Eight pairs in 12 evenly spaced levels, with repulsive pairing

A grain has 12 twofold levels at ε₁, …, ε₁₂ = 0, 1, …, 11. With b_i† creating a pair in level i and n_i = b_i†b_i = 0 or 1, H = Σ 2ε_i n_i − Σ G_ij b_i†b_j, where G_ij = −3 for all i and j. Bound the lowest energy E of 16 electrons that are all paired (495 states).

After allowing for any numerical error, bounds are rounded outwards (lower ones down, upper ones up). Gaps come from the printed numbers.

The best single filling of eight levels gives E ≤ 56 + 24 = 80. Second-order perturbation theory lowers that by 3²/2 + 3²/4 + 3²/4 + 3²/6 + … (32 terms) ≈ 32.231, to 47.769, which the bounds below show to be under E. ⟨H⟩ is linear in the positive matrix P_ij = ⟨b_i†b_j⟩ of trace 8, and a single pair's energies are ≥ 0.48, 2.58, 4.66, 6.73, 8.79, …, so E ≥ 8·0.48 = 3.84. Yang's cap of 8·5/12 = 10/3 on P's eigenvalues gives E ≥ (10/3)·0.48 + (10/3)·2.58 + (4/3)·4.66 ≥ 16.41.

Projected BCS gives E ≤ 72.863 and diagonalization gives E ≤ 72.093, a gain of 7.907 on the single filling, and gaps are shares of that. Minimizing ⟨H⟩ under more and more conditions that every state obeys (⪰ 0 marks a Gram matrix) gives lower bounds:
(1) P ⪰ 0, ⟨n_i⟩ ≤ 1 and Σ⟨n_i⟩ = 8 (78 moments, 20 ms): E ≥ 55.999, gap 204%. This optimum has |P(6,7)| = 0.23, above √((1 − ⟨n₆⟩)(1 − ⟨n₇⟩)) = √((1 − 1.00)(1 − 1.00)), which (2) forbids.
(2) Holes, ⟨b_i b_j†⟩ ⪰ 0 (78 moments, 20 ms): E ≥ 71.948, gap 1.8%.
(3) Positive density matrices for all 66 sets of two levels (144 moments, 0.1 s): E ≥ 71.948, no gain to these digits.
(4) ⟨n_i n_j⟩ ⪰ 0 and Σ_j ⟨n_i n_j⟩ = 8⟨n_i⟩ (144 moments, 0.1 s): E ≥ 71.958, gap 1.7%. This optimum violates (5), with the eigenvalue −0.031 at k = 9.
(5) The 24 matrices ⟨m b_i†b_j + (1 − m) b_j b_i†⟩ ⪰ 0, with m = n_k or 1 − n_k and i, j ≠ k (144 moments, 0.2 s): E ≥ 71.962, gap 1.7%.
(6) Both halves of (5) separately, with Σ_(k≠i,j) ⟨n_k b_i†b_j⟩ = 7 P_ij for i ≠ j (804 moments, 0.7 s): E ≥ 72.023, gap 0.89%.
At (5), dropping (2) gives 71.430, (3) gives 71.948 and (4) gives 71.948.

Some of the moments at some of these optima (uncertified), beside the trial states':
optimum | (1) | (2) | (4) | (6) | projected BCS | diagonalization
⟨n₁⟩ | 1.00 | 0.99 | 0.99 | 0.99 | 0.99 | 0.99
⟨n₅⟩ | 1.00 | 0.97 | 0.97 | 0.97 | 0.98 | 0.97
⟨n₆⟩ | 1.00 | 0.96 | 0.96 | 0.96 | 0.97 | 0.96
⟨n₇⟩ | 1.00 | 0.94 | 0.94 | 0.94 | 0.96 | 0.94
⟨n₈⟩ | 1.00 | 0.89 | 0.88 | 0.89 | 0.95 | 0.89
⟨n₉⟩ | 0.00 | 0.12 | 0.13 | 0.12 | 0.06 | 0.12
⟨n₁₀⟩ | 0.00 | 0.08 | 0.07 | 0.08 | 0.05 | 0.08
⟨n₁₁⟩ | 0.00 | 0.06 | 0.06 | 0.06 | 0.04 | 0.06
⟨n₁₂⟩ | 0.00 | 0.05 | 0.05 | 0.05 | 0.04 | 0.05
P(8,1) | −0.12 | 0.03 | 0.03 | 0.03 | 0.02 | 0.03
P(8,7) | −0.16 | 0.08 | 0.08 | 0.07 | 0.04 | 0.07
P(8,9) | 0.00 | −0.25 | −0.28 | −0.26 | −0.12 | −0.25
P(8,10) | 0.00 | −0.16 | −0.15 | −0.16 | −0.11 | −0.14
P(8,12) | 0.00 | −0.10 | −0.09 | −0.09 | −0.10 | −0.09
P's top eigenvalue | 1.28 | 1.46 | 1.45 | 1.43 | 1.31 | 1.41

In all, E is 72.023 to 72.093, with the lower bound from step (6), whose own certificate isn't printed. Other sectors are bounded by separate runs of step (6) and of the trial states. A single electron added to level 9 blocks it and brings ε = 8, for an energy of 82.040 to 82.078, while 8 pairs have 72.023 to 72.093 and 9 have 92.459 to 92.503. The first minus the mean of the other two, an odd–even difference, is −0.258 to −0.163, so this odd state lies below the paired states' mean.